Cutting a 12-site piece of the triangular lattice into fragments: lower bounds in the attractive Hubbard model

The sites, with one orbital each, lie on a triangular grid:

 1   2
   3   4   5   6   7
         8       9  10
          11  12

The 17 nearest-neighbour bonds are 1–2–…–7, 9–10, 11–12, 1–3, 2–4, 4–8, 5–8, 6–9, 7–9, 7–10, 8–11 and 9–12. The Hamiltonian is H = −Σ tᵢⱼhᵢⱼ + U Σ nᵢ↑nᵢ↓, where hᵢⱼ = Σσ (c†ᵢσ cⱼσ + h.c.) hops along a bond. The hopping tᵢⱼ is 0.5 on 4–5, and 1 on the other bonds, with U = −6.

We bound E₀, the lowest energy of this finite lattice model with 14 electrons, using interacting pieces of at most six sites.

Bounds are rounded outwards (lower ones down, upper ones up, after a tiny safety margin that can shift even round values). Gaps and percentages come from the printed numbers.

From above, the best determinant found gives −46.265 and a Lanczos vector of spin 0 over 627,264 determinants gives E₀ ≤ −47.738, with a hopping energy of −10.2. For a lower bound, put xᵢ = nᵢ − 1 and qᵢ = xᵢ²/2. Since Σxᵢ = 2, the on-site terms equal −6Σqᵢ − 6, and any multiple μ(Σxᵢ − 2) can be subtracted. If H is cut into pieces, E₀ is at least the sum of their lowest eigenvalues, each taken over all electron numbers N and spins S (Anderson's bound).

Start with the bonds. Each term is shared equally among those of the 17 pieces that contain it. Here μ = 1.2, which leaves a constant of −3.6. Like pieces share a row.

piece | how many | N, S | energy ≥
−h₁₂ − 3q₁ − 2q₂ − 0.6x₁ − 0.4x₂ | 4 | 2, 0 | −3.636
−h₂₃ − 2(q₂ + q₃) − 0.4(x₂ + x₃) | 4 | 2, 0 | −3.237
−h₂₄ − 2q₂ − 1.5q₄ − 0.4x₂ − 0.3x₄ | 5 | 2, 0 | −3.064
−0.5h₄₅ − 1.5q₄ − 2q₅ − 0.3x₄ − 0.4x₅ | 1 | 4, 0 | −2.451
−h₉,₁₀ − 1.5q₉ − 3q₁₀ − 0.3x₉ − 0.6x₁₀ | 2 | 2, 0 | −3.475
−h₁₁,₁₂ − 3(q₁₁ + q₁₂) − 0.6(x₁₁ + x₁₂) | 1 | 4, 0 | −4.201

So E₀ ≥ −3.6 − 4×3.636 − 4×3.237 − 5×3.064 − 2.451 − 2×3.475 − 4.201 = −60.014. The pieces' ground states disagree: ⟨q₄⟩ is 0.351 in {2, 4} but 0.500 in {4, 5} (the symmetry-averaged trial state has 0.427). Moving a little of a term to the piece where it contributes the higher energy raises the sum.

The next table tunes the shares, then adds a free-electron piece that spans the whole graph (its minimum is −Σ|one-electron levels|), and then lets overlapping pieces trade terms Sᵢ·Sⱼ, xᵢxⱼ and longer hops that cancel in the sum. Each entry has its own tuned μ. A piece that lies inside a larger one is dropped.

pieces | how many | sites in each | equal | tuned | free piece | trades | gap/hopping energy | seconds
bonds | 17 | 2 | −60.002 | −58.883 | −54.122 | −54.122 | 63% | 1.2
stars (a site and its neighbours) | 8 | 3–5 | −50.519 | −48.845 | −48.845 | −48.672 | 9.2% | 2.6
connected triples | 24 | 3 | −54.519 | −50.642 | −50.642 | −50.344 | 26% | 5.0
connected sets of four | 34 | 4 | −53.257 | −48.929 | −48.929 | −48.715 | 9.6% | 15
bonds with all their neighbours | 9 | 4–6 | −49.849 | −48.091 | −48.091 | −48.014 | 2.7% | 44

For the bonds with all their neighbours, the three steps remove 83%, 0% and 4% of the equal shares' gap.

Here is a whole certificate on the bonds with all their neighbours, with the shares from the column “tuned” rounded. Here μ = 0.35, which leaves a constant of −5.3. A piece's slack is its mean in the trial state less its bound.

piece | copies | N, S | energy ≥ | slack
−(h₁₂ + h₁₃ + h₂₃ + h₂₄ + h₃₄) − 0.21h₄₅ − 0.51h₄₈ − 0.03h₅₈ − 6(q₁ + q₂ + q₃) − 6.06q₄ + 0.01q₅ − 0.1q₈ − 0.35(x₁ + x₂ + x₃) − 0.26x₄ − 0.02x₅ − 0.01x₈ | 1 | 6, 0 | −14.229 | 0.039
−0.01(q₄ + q₅) | 1 | tie, 0 to 4 electrons | −0.011 | 0.002
−0.01(q₄ + q₈) | 1 | tie, 0 to 4 electrons | −0.011 | 0.002
−0.2h₄₅ − 0.07h₄₈ − 0.62h₅₆ − 0.41h₅₈ − 0.21h₆₇ − 0.18h₆₉ − 0.03h₇₉ + 0.01(q₄ + q₉) − 5.05q₅ − 2.26q₆ − 0.2q₇ − 0.39q₈ − 0.03x₄ − 0.21x₅ − 0.15x₆ − 0.02(x₇ + x₉) − 0.08x₈ | 1 | 6, 0 | −4.690 | 0.114
−0.01h₅₈ − 0.04q₅ − 0.03q₈ | 1 | 2, 0 | −0.045 | 0.008
−0.09h₄₅ − 0.42h₄₈ − 0.55h₅₈ − h₈,₁₁ − 0.51h₁₁,₁₂ + 0.07q₄ − 0.81q₅ − 5.47q₈ − 5.99q₁₁ − 0.12q₁₂ − 0.06x₄ − 0.07x₅ − 0.26(x₈ + x₁₁) − 0.11x₁₂ | 1 | 6, 0 | −7.385 | 0.114
−0.38h₅₆ − 0.64h₆₇ − 0.56h₆₉ − 0.55h₇₉ − 0.65h₇,₁₀ − 0.54h₉,₁₀ − 0.24h₉,₁₂ − 0.1q₅ − 3.67q₆ − 4.03q₇ − 2.77q₉ − 3.47q₁₀ − 0.11q₁₂ − 0.05x₅ − 0.17x₆ − 0.22x₇ − 0.18x₉ − 0.21x₁₀ − 0.01x₁₂ | 1 | 8, 0 | −8.504 | 0.040
−0.15h₆₇ − 0.26h₆₉ − 0.42h₇₉ − 0.35h₇,₁₀ − 0.46h₉,₁₀ − 0.76h₉,₁₂ − 0.49h₁₁,₁₂ − 0.07q₆ − 1.77q₇ − 3.24q₉ − 2.53q₁₀ − 5.76q₁₂ − 0.03x₆ − 0.11x₇ − 0.15x₉ − 0.14x₁₀ − 0.09x₁₁ − 0.23x₁₂ | 1 | 8, 0 | −7.926 | 0.052
−0.01(q₁₁ + q₁₂) | 1 | tie, 0 to 4 electrons | −0.011 | 0.002

So E₀ ≥ −5.3 − 14.229 − 0.011 − 0.011 − 4.690 − 0.045 − 7.385 − 8.504 − 7.926 − 0.011 = −48.112. The slacks add up to 0.373, which is this certificate's gap up to rounding, and 31% of that lies in the piece on {4, 5, 6, 7, 8, 9}. The best entry in the table of all the cuts gives −48.014 ≤ E₀ ≤ −47.738.